A ground-state bootstrap for a spin-½ chain with XIZ, XYY and ZZ terms

Each site n ∈ ℤ has a spin ½, with Pauli matrices Xₙ, Yₙ, Zₙ, and

H = Σₙ [XₙZₙ₊₂ + 0.5 XₙYₙ₊₁Yₙ₊₂ + 0.25 ZₙZₙ₊₁].

Without a trial state, bound ⟨ZₙZₙ₊₁⟩ and the energy per site, e, in every translation-invariant ground state.

Bounds are rounded outwards (lower ones down, upper ones up). Widths and percentages come from the printed bounds.

A ground state is stationary and no local operator A can lower its energy, so ⟨[H, A]⟩ = 0 and ⟨A†[H, A]⟩ ≥ 0. Here

[H, Xₙ] = 2i(0.25Zₙ₋₁Yₙ + 0.25YₙZₙ₊₁ + Xₙ₋₂Yₙ − 0.5Xₙ₋₂Yₙ₋₁Zₙ − 0.5Xₙ₋₁ZₙYₙ₊₁),
[H, Yₙ] = 2i(−0.25Zₙ₋₁Xₙ − 0.25XₙZₙ₊₁ − Xₙ₋₂Xₙ + ZₙZₙ₊₂ + 0.5ZₙYₙ₊₁Yₙ₊₂),
[H, Zₙ] = 2i(−YₙZₙ₊₂ + 0.5Xₙ₋₂Yₙ₋₁Xₙ + 0.5Xₙ₋₁XₙYₙ₊₁ − 0.5YₙYₙ₊₁Yₙ₊₂).

A semidefinite program over locally translation-invariant density matrices on four spins gives only ⟨ZₙZₙ₊₁⟩ ≥ −1. Each line adds one equation, or the real part of one inequality, rescaled and with its strings translated to the origin. It was picked for its gain and brevity, from up to 12 violated ones tried at that step. Its value at the previous optimum and the program's new bound follow. Any last steps that gained almost nothing are left out.
- A = Y₁: ⟨X₁Z₂ + Z₁X₂ + 4X₁X₃ − 4Z₁Z₃ − 2Z₁Y₂Y₃⟩ = 0 (was −4.00), and now ⟨ZₙZₙ₊₁⟩ ≥ −0.727.
- A = 2Y₁ − iZ₁X₂ + 2iZ₁Z₂: ⟨9X₁Z₂ − 2Y₁Y₂ + Z₁X₂ − 11Z₁Z₂ + 4X₁X₃ + 36X₁Z₃ + 4Z₁Z₃ + 13X₁Y₂Y₃ + 2Z₁Y₂Y₃⟩ ≤ 0 (was 7.35), and now ⟨ZₙZₙ₊₁⟩ ≥ −0.717.

Starting afresh from ⟨ZₙZₙ₊₁⟩ ≤ 1:
- A = Y₁: ⟨X₁Z₂ + Z₁X₂ + 4X₁X₃ − 4Z₁Z₃ − 2Z₁Y₂Y₃⟩ = 0 (was −4.00), and now ⟨ZₙZₙ₊₁⟩ ≤ 0.775.
- A = 2Y₁ + Y₁X₂: ⟨5Z₁Z₂ + 22X₁Z₃ + 8X₁X₂Z₃ + 5X₁Y₂Y₃ + 2Z₁Z₂X₃ + 8X₁Z₃X₄⟩ ≤ 0 (was 15.08), and now ⟨ZₙZₙ₊₁⟩ ≤ 0.713.
- A = 2Y₁ + iZ₁X₂ − 2iZ₁Z₂: ⟨7X₁Z₂ − 2Y₁Y₂ − Z₁X₂ − 21Z₁Z₂ − 4X₁X₃ − 36X₁Z₃ − 4Z₁Z₃ − 13X₁Y₂Y₃ − 2Z₁Y₂Y₃⟩ ≥ 0 (was −11.46), and now ⟨ZₙZₙ₊₁⟩ ≤ 0.662.
- A = Y₁X₂: ⟨2X₁Z₃ − 4X₁Y₂Y₃ − Y₁Y₂Z₃ + Z₁X₂X₃ − 4Z₁X₂Z₃ + 4X₁X₃X₄⟩ = 0 (was 2.12), and now ⟨ZₙZₙ₊₁⟩ ≤ 0.641.

Starting afresh from e ≤ 1.062:
- A = Z₂ − 3Y₁Y₂: ⟨18Z₁Z₂ + 154X₁Z₃ + 54X₁Y₂Y₃ + 3Y₁Y₂Z₃ − 3Z₁X₂X₃ + 12Z₁X₂Z₃ − 12X₁X₃X₄⟩ ≤ 0 (was 159.76), and now e ≤ 0.217.
- A = Y₁ + 3iX₂: ⟨20Z₁Z₂ + 38X₁Z₃ + 50X₁Y₂Y₃ + 3Y₁Y₂Z₃ + 3Z₁X₂X₃ − 12Z₁X₂Z₃ + 12X₁X₃X₄⟩ ≤ 0 (was 40.41), and now e ≤ 0.069.
- A = 2Y₁ + iX₁Z₂ − iZ₁Z₂: ⟨X₁Z₂ + Z₁X₂ + 26Z₁Z₂ + 4X₁X₃ + 48X₁Z₃ + 8Z₁Z₃ + 16X₁Z₄ + 18X₁Y₂Y₃ + 8Y₁X₂Y₃ − 2Z₁Y₂Y₃⟩ ≤ −4 (was 22.29), and now e ≤ 0.037.

The state may be averaged over complex conjugation and over the Pauli strings that commute with H, which settles many equations. With the remaining ones that fit the window (for single strings A within it), and the inequalities of all A on k adjacent spins, the bounds are as follows. Widths are those of e, relative to the estimate |e| ≈ 0.77392 from the trial state below.

spins | k | equations | ⟨ZₙZₙ₊₁⟩ | e | width / |e| | time
3 | 1 | 1 | −0.817 to 0.785 | −1.183 to 0.001 | 153% | 0.07 s
4 | 2 | 5 | −0.710 to 0.623 | −1.057 to −0.101 | 124% | 0.1 s
5 | 3 | 22 | −0.632 to 0.373 | −0.8199 to −0.508 | 40% | 2 s
6 | 3 | 92 | −0.598 to 0.335 | −0.804 to −0.513 | 38% | 26 s

A matrix-product state of bond dimension 32 has ⟨ZₙZₙ₊₁⟩ = −0.4808 and proves e ≤ −0.77392. On five spins:

conditions | ⟨ZₙZₙ₊₁⟩
equations only | −0.659 to 0.681
equations, k = 1 | −0.659 to 0.630
equations, k = 2 | −0.654 to 0.566
equations, k = 3 | −0.632 to 0.373
e ≤ −0.77392 only | −0.660 to −0.044
equations, k = 3, e ≤ −0.77392 | −0.599 to −0.055

The interval from commutators, of width 1.005, is 1.6 times wider than the one from the trial energy, of width 0.616. On five spins positivity alone gives e ≥ −0.8228, and commutators raise that to −0.8199, closing about 6% of its gap to −0.77392. Without a trial state, the best bounds are −0.598 ≤ ⟨ZₙZₙ₊₁⟩ ≤ 0.335 and −0.804 ≤ e ≤ −0.513. They come from the first table's row for six spins. The programs' certificates are not printed.